The curvature of the energy in N for hard-core bosons on a graph of five sites and five bonds

The bonds ⟨ij⟩ are 1–2, 2–3, 2–4, 2–5, 4–5. N bosons, at most one to a site, have H = Σ [V nᵢnⱼ − t(bᵢ†bⱼ + bⱼ†bᵢ)]. With E(N) the lowest eigenvalue, is G = E(N + 1) + E(N − 1) − 2E(N) positive?
  (a) N = 3; t = 1 on 2–4, 2–5 and 3 elsewhere; V = 4 on 4–5, −4 on 1–2, 2–3 and −2 elsewhere
  (b) N = 3; t = 3; V = 2

Bounds are rounded outwards (lower ones down, upper ones up). Percentages come from the rounded numbers as printed.

(a) Take N = 2. No off-diagonal element is positive, so by Perron–Frobenius some ground state is nonnegative and has every symmetry. Up to the site permutations (1 3) and (4 5), the amplitudes (with their weights) are ψ₁ on 11000 (2), ψ₂ on 10100 (1), ψ₃ on 10010 (4), ψ₄ on 01010 (2), ψ₅ on 00011 (1). The weight w counts the configurations that share an amplitude. H is symmetric for the squared norm Σ wψ², and ⟨H⟩ = Σ wψ(Hψ)/Σ wψ². On the amplitudes, H acts as
  (Hψ)₁ = −4ψ₁ − 3ψ₂ − 2ψ₃
  (Hψ)₂ = −6ψ₁
  (Hψ)₃ = −ψ₁ − 3ψ₃ − 3ψ₄
  (Hψ)₄ = −6ψ₃ − 5ψ₄ − ψ₅
  (Hψ)₅ = −2ψ₄ + 4ψ₅
For any positive ψ, the lowest level is a weighted average of the entry-by-entry ratios Hψ/ψ, as the overlap of ψ with that nonnegative ground state shows. So the least ratio is a lower bound (Barta), while ⟨H⟩ is an upper bound. ψ = (16, 11, 21, 35, 6) gives Hψ = (−139, −96, −184, −307, −46), with ratios of about −8.69, −8.73, −8.76, −8.77, −7.67. The least gives E(2) ≥ −307/35 ≥ −8.7715, and ⟨H⟩ = (−4448 − 1056 − 15456 − 21490 − 276)/(512 + 121 + 1764 + 2450 + 36) ≤ −8.7499.

Take N = 3. The amplitudes (with their weights) are ψ₁ on 11100 (1), ψ₂ on 11010 (4), ψ₃ on 10110 (2), ψ₄ on 10011 (2), ψ₅ on 01011 (1). Now
  (Hψ)₁ = −8ψ₁ − 2ψ₃
  (Hψ)₂ = −9ψ₂ − 3ψ₃ − ψ₄
  (Hψ)₃ = −ψ₁ − 6ψ₂ − 3ψ₃
  (Hψ)₄ = −2ψ₂ + 4ψ₄ − 3ψ₅
  (Hψ)₅ = −6ψ₄
ψ = (17, 38, 29, 6, 4) gives Hψ = (−194, −435, −332, −64, −36), with ratios of about −11.41, −11.45, −11.45, −10.67, −9. The least gives E(3) ≥ −332/29 ≥ −11.4483, and ⟨H⟩ = (−3298 − 66120 − 19256 − 768 − 144)/(289 + 5776 + 1682 + 72 + 16) ≤ −11.4340.

Take N = 4. The amplitudes (with their weights) are ψ₁ on 11110 (2), ψ₂ on 11011 (2), ψ₃ on 10111 (1). Now
  (Hψ)₁ = −13ψ₁ − ψ₃
  (Hψ)₂ = −4ψ₂ − 3ψ₃
  (Hψ)₃ = −2ψ₁ − 6ψ₂ + 4ψ₃
ψ = (22, 1, 3) gives Hψ = (−289, −13, −38), with ratios of about −13.14, −13, −12.67. The least gives E(4) ≥ −289/22 ≥ −13.1364, and ⟨H⟩ = (−12716 − 26 − 114)/(968 + 2 + 9) ≤ −13.1317.

Hence G ≥ −13.1364 − 8.7715 − 2·(−11.434) = 0.9601 and G ≤ −13.1317 − 8.7499 − 2·(−11.4483) = 1.015, a range of 5.6% of the uncertified numerical value 0.989. So G > 0, and at any chemical potential μ strictly between −2.6625 and −1.7024, E − μN is lower at N = 3 than at 2 or 4.

(b) Take N = 2. Up to the site permutations (1 3) and (4 5), the amplitudes (with their weights) are ψ₁ on 11000 (2), ψ₂ on 10100 (1), ψ₃ on 10010 (4), ψ₄ on 01010 (2), ψ₅ on 00011 (1). Now
  (Hψ)₁ = 2ψ₁ − 3ψ₂ − 6ψ₃
  (Hψ)₂ = −6ψ₁
  (Hψ)₃ = −3ψ₁ − 3ψ₃ − 3ψ₄
  (Hψ)₄ = −6ψ₃ − ψ₄ − 3ψ₅
  (Hψ)₅ = −6ψ₄ + 2ψ₅
ψ = (22, 16, 30, 32, 19) gives Hψ = (−184, −132, −252, −269, −154), with ratios of about −8.36, −8.25, −8.4, −8.41, −8.11. The least gives E(2) ≥ −269/32 ≥ −8.4063, and ⟨H⟩ = (−8096 − 2112 − 30240 − 17216 − 2926)/(968 + 256 + 3600 + 2048 + 361) ≤ −8.3768.

Take N = 3. The amplitudes (with their weights) are ψ₁ on 11100 (1), ψ₂ on 11010 (4), ψ₃ on 10110 (2), ψ₄ on 10011 (2), ψ₅ on 01011 (1). Now
  (Hψ)₁ = 4ψ₁ − 6ψ₃
  (Hψ)₂ = ψ₂ − 3ψ₃ − 3ψ₄
  (Hψ)₃ = −3ψ₁ − 6ψ₂ − 3ψ₃
  (Hψ)₄ = −6ψ₂ + 2ψ₄ − 3ψ₅
  (Hψ)₅ = −6ψ₄ + 6ψ₅
ψ = (13, 12, 25, 9, 4) gives Hψ = (−98, −90, −186, −66, −30), with ratios of about −7.54, −7.5, −7.44, −7.33, −7.5. The least gives E(3) ≥ −98/13 ≥ −7.5385, and ⟨H⟩ = (−1274 − 4320 − 9300 − 1188 − 120)/(169 + 576 + 1250 + 162 + 16) ≤ −7.4560.

Take N = 4. The amplitudes (with their weights) are ψ₁ on 11110 (2), ψ₂ on 11011 (2), ψ₃ on 10111 (1). Now
  (Hψ)₁ = 3ψ₁ − 3ψ₃
  (Hψ)₂ = 8ψ₂ − 3ψ₃
  (Hψ)₃ = −6ψ₁ − 6ψ₂ + 2ψ₃
ψ = (13, 7, 25) gives Hψ = (−36, −19, −70), with ratios of about −2.77, −2.71, −2.8. The least gives E(4) ≥ −14/5 = −2.8, and ⟨H⟩ = (−936 − 266 − 1750)/(338 + 98 + 625) = −2952/1061 ≤ −2.7822.

Hence G ≥ −2.8 − 8.4063 − 2·(−7.456) = 3.7057 and G ≤ −2.7822 − 8.3768 − 2·(−7.5385) = 3.918, a range of 5.7% of the numerical value 3.753. So G > 0, and at any chemical potential μ strictly between 0.9503 and 4.656, E − μN is lower at N = 3 than at 2 or 4.